A wire network of eight cells at flux 3/8 per square

1 2 3
4 5 6
7 5 8

Equal digits mark the unit squares of one cell, and thin wires follow the cells' outlines. With f = 3/8 flux quanta per square, bound the lowest eigenvalue λ of (−i d/ds − a)², where a is the vector potential along a wire and junctions are Kirchhoff. In a superconductor, λ sets the Little–Parks shift of Tc.

Bounds are rounded outwards (lower ones down, upper ones up). Percentages come from the printed bounds.

From the picture's lower left corner, the junctions are at A(1, 3), B(2, 3), C(0, 2), D(1, 2), E(2, 2), F(3, 2), G(0, 1), H(1, 1), I(2, 1), J(3, 1), K(1, 0), L(2, 0). A ring of length P whose flux is δ from an integer costs at least (2πδ/P)². Share out each wire's kinetic energy among rings:

cells enclosed | wires | P | flux | level | share | share×level ≥
1 | AC AD CD | 4 | 3/8 | 9π²/256 | 3/10 | 0.104
2 | AB AD BE DE | 4 | 3/8 | 9π²/256 | 3/10 | 0.104
3 | BE BF EF | 4 | 3/8 | 9π²/256 | 2/5 | 0.138
4 | CD CG DH GH | 4 | 3/8 | 9π²/256 | 1/5 | 0.069
6 | EF EI FJ IJ | 4 | 3/8 | 9π²/256 | 3/10 | 0.104
7 | GH GK HK | 4 | 3/8 | 9π²/256 | 3/10 | 0.104
8 | IJ IL JL | 4 | 3/8 | 9π²/256 | 3/10 | 0.104
1, 4 | AC AD CG DH GH | 6 | 3/4 | π²/144 | 1/10 | 0.006
1, 2, 5 | AB AC BE CD DH EI HK IL KL | 10 | 3/2 | π²/100 | 1/5 | 0.019
1, 4, 5 | AC AD CG DE EI GH HK IL KL | 10 | 3/2 | π²/100 | 1/10 | 0.009
2, 5, 8 | AB AD BE DH EI HK IJ JL KL | 10 | 3/2 | π²/100 | 1/10 | 0.009
4, 5, 7 | CD CG DE EI GK IL KL | 8 | 3/2 | π²/64 | 3/10 | 0.046
5, 6, 8 | DE DH EF FJ HK JL KL | 8 | 3/2 | π²/64 | 3/10 | 0.046

No wire's shares may exceed 1 in all, and each wire collects share×level from every ring through it. The phase θ is for later.

wire | cells beside it | ℓ | θ = 2πf∫x dy | share used | cost per probability
AB | 2 | 1 | 0 | 3/5 | 0.104 + 0.019 + 0.009 = 0.132
AC | 1 | 2 | 0 | 7/10 | 0.104 + 0.006 + 0.019 + 0.009 = 0.138
AD | 1, 2 | 1 | −3π/4 | 9/10 | 0.104 + 0.104 + 0.006 + 0.009 + 0.009 = 0.232
BE | 2, 3 | 1 | −3π/2 | 1 | 0.104 + 0.138 + 0.019 + 0.009 = 0.270
BF | 3 | 2 | −9π/4 | 2/5 | 0.138
CD | 1, 4 | 1 | 0 | 1 | 0.104 + 0.069 + 0.019 + 0.046 = 0.238
CG | 4 | 1 | 0 | 7/10 | 0.069 + 0.006 + 0.009 + 0.046 = 0.130
DE | 2, 5 | 1 | 0 | 1 | 0.104 + 0.009 + 0.046 + 0.046 = 0.205
DH | 4, 5 | 1 | −3π/4 | 9/10 | 0.069 + 0.006 + 0.019 + 0.009 + 0.046 = 0.149
EF | 3, 6 | 1 | 0 | 1 | 0.138 + 0.104 + 0.046 = 0.288
EI | 5, 6 | 1 | −3π/2 | 1 | 0.104 + 0.019 + 0.009 + 0.009 + 0.046 = 0.187
FJ | 6 | 1 | −9π/4 | 3/5 | 0.104 + 0.046 = 0.150
GH | 4, 7 | 1 | 0 | 7/10 | 0.069 + 0.104 + 0.006 + 0.009 = 0.188
GK | 7 | 2 | 0 | 3/5 | 0.104 + 0.046 = 0.150
HK | 5, 7 | 1 | −3π/4 | 1 | 0.104 + 0.019 + 0.009 + 0.009 + 0.046 = 0.187
IJ | 6, 8 | 1 | 0 | 7/10 | 0.104 + 0.104 + 0.009 = 0.217
IL | 5, 8 | 1 | −3π/2 | 9/10 | 0.104 + 0.019 + 0.009 + 0.046 = 0.178
JL | 8 | 2 | −9π/4 | 7/10 | 0.104 + 0.009 + 0.046 = 0.159
KL | 5 | 1 | 0 | 1 | 0.019 + 0.009 + 0.009 + 0.046 + 0.046 = 0.129

The cheapest wire bounds the whole, so λ ≥ 0.129, set by KL. From above, London's trial state has constant modulus. If its phase winds (0, 0, 1, 1, 1, 0, 0, 0) times around the cells, its loop currents 2πj obey Kirchhoff's equations, with lengths as resistances and winding − flux as the source:

4j₁ − j₂ − j₄ = −3/8
−j₁ + 4j₂ − j₃ − j₅ = −3/8
−j₂ + 4j₃ − j₆ = 1 − 3/8
−j₁ + 4j₄ − j₅ − j₇ = 1 − 3/8
−j₂ − j₄ + 6j₅ − j₆ − j₇ − j₈ = 1 − 3/4
−j₃ − j₅ + 4j₆ − j₈ = −3/8
−j₄ − j₅ + 4j₇ = −3/8
−j₅ − j₆ + 4j₈ = −3/8

Thus j ≈ (−0.0858, −0.0873, 0.1106, 0.1191, 0.0009, −0.0952, −0.0637, −0.1173), and Σj×(right side) ≈ 0.3123. Times 4π², over the total length 23, this gives λ ≤ 0.5361. The windings (0, 0, 0, 1, 1, 1, 0, 0) give the next-lowest value, 0.5702.

Solving on each wire gives an exact count. The levels below k² number Σ⌊kℓ/π⌋ plus the negative pivots of the Hermitian matrix with diagonal Σ cot kℓ and off-diagonals −Σexp(iθ)/sin kℓ.

Here every kℓ is below π, so only the pivots count.

k | pivots, A to L | count
0.6309 | 3.06, 2.12, 2.54, 3.50, 3.68, 2.07, 1.67, 2.19, 3.13, 1.13, 1.75, 0.0011 | 0
0.631 | 3.06, 2.12, 2.54, 3.50, 3.68, 2.07, 1.67, 2.19, 3.13, 1.13, 1.75, −0.00091 | 1

The count gives 0.39803 ≤ λ ≤ 0.39817. The rings reach 32% of that upper bound, and London's exceeds it by 35%.

The three methods at this and other fields:

flux f | rings' bound, best shares | λ | London's bound | windings
1/16 | 0.0245 | 0.0476 to 0.0477 | 0.0486 | (0, 0, 0, 0, 0, 0, 0, 0)
1/8 | 0.0762 | 0.150 to 0.151 | 0.179 | (0, 0, 0, 0, 1, 0, 0, 0)
3/16 | 0.100 | 0.198 to 0.199 | 0.210 | (0, 0, 0, 0, 1, 0, 0, 0)
1/4 | 0.147 | 0.286 to 0.287 | 0.337 | (0, 0, 0, 0, 1, 0, 0, 0)
3/8 | 0.137 | 0.39803 to 0.39817 | 0.537 | (0, 0, 1, 1, 1, 0, 0, 0)
1/2 | 0.154 | 0.452 to 0.453 | 0.532 | (0, 1, 0, 1, 1, 1, 0, 0)